S–D stretches of H₂S, deuterated, with 2 quanta

In H₂S, take 2 S–D bonds that share their S atom (with D in place of H), and no other motion. With Δrᵢ a bond's extension and Morse parameters a = 1.73 Å⁻¹, let xᵢ = aᵢΔrᵢ ∈ ℝ, pᵢ = −i∂/∂xᵢ and yᵢ = 1 − exp(−xᵢ). Masses, angles and B3LYP/def2-TZVPP force constants, rounded, give in cm⁻¹

H = 26.6(p₁² + p₂²) − 0.14p₁p₂ + 35300(y₁² + y₂²) − 170y₁y₂.

With eigenvalues E₀ ≤ E₁ ≤ … counted by multiplicity, enclose the cluster E₃ to E₅, in which the bonds share 2 quanta. All claims are about this model, not about experiment.

Bounds, including derived ones and the highest Ritz value, are rounded outwards (lower ones down, upper ones up), and the fraction paid for each cross term is rounded up. Percentages come from the printed numbers.

Uncoupled, the Morse levels are 1938.020(v + ½) − 26.6(v + ½)². In products of those states the cluster's diagonal energies are 5641.0 for |20⟩, |02⟩; 5694.1 for |11⟩. Moving one quantum gives elements such as ⟨20|H|11⟩ = −6.5; for harmonic bonds 1 and 2 with a single quantum it would be −0.07·36.43 − 85/36.43 = −4.9, where 36.43 is √(35300/26.6). The eigenvalues of this block are the usual local-mode estimate, and are not bounds.

To count levels, pay for each cross term out of its two squares (2|ab| ≤ a² + b²). That leaves 0.997 of the pᵢ² terms and 0.997 of the yᵢ² terms, so H is at least a sum of Morse oscillators with levels 1932.206(v + ½) − 26.5202(v + ½)². It gives E₃ ≥ 5624.2, which is 15.1 too low. But it has just 6 states with at most 2 quanta, and the lowest of the others, |03⟩, proves E₆ ≥ 7397.3.

That is 1702 above the highest Ritz value in those 6 products, 5695.61, so Temple's inequality, with that Ritz vector's variance, gives E₅ ≥ 5695.60. For the other levels it would divide by spacings inside the cluster. Lehmann's method needs only the outer gap: if (H − λ)(H − 7397.3) is negative on a j-dimensional space, then E_(6−j) > λ. The table gives the distance between Lehmann's and Ritz's bounds before rounding (but with their floating-point margins), for three levels and for the widest in the cluster, which is also given relative to the cluster's spread of 56.3.

quanta in the basis | functions | E₀ | E₃ | E₅ | widest | widest/spread | time
≤ 2 | 6 | 4.9×10⁻⁷ | 0.00027 | 0.0037 | 0.0037 | 0.0066% | 30 ms
≤ 4 | 15 | 1.2×10⁻⁸ | 9.9×10⁻⁶ | 1.8×10⁻⁵ | 1.8×10⁻⁵ | 3.2×10⁻⁵% | 40 ms
≤ 6 | 28 | 1.4×10⁻⁸ | 7.4×10⁻⁸ | 1.5×10⁻⁷ | 1.5×10⁻⁷ | 2.7×10⁻⁷% | 30 ms
≤ 8 | 45 | 1.9×10⁻⁸ | 8.4×10⁻⁹ | 9.5×10⁻⁹ | 9.5×10⁻⁹ | 1.7×10⁻⁸% | 30 ms

The best enclosures are 1924.68749 ≤ E₀ ≤ 1924.68750 and the following. The last column is the Ritz state's weight on products with all quanta in one bond, uncertified.

level | enclosure | block's eigenvalue | which is | weight
E₃ | [5639.33580, 5639.33581] | 5639.335983 | too high | 0.97
E₄ | [5641.12449, 5641.12450] | 5641.12707 | too high | 1.00
E₅ | [5695.60220, 5695.60221] | 5695.60493 | too high | 0.03

The same calculation encloses the lower clusters. The lowest 2 levels of a cluster span [9.3645, 9.3646] with 1 quantum and [1.7886, 1.7887] with 2. So for these S–D bonds the span provably shrinks from 1 to 2 quanta.

Gaps and ratios use the printed bounds unless stated. Intermediate decimals and uncertified values are each rounded from full precision.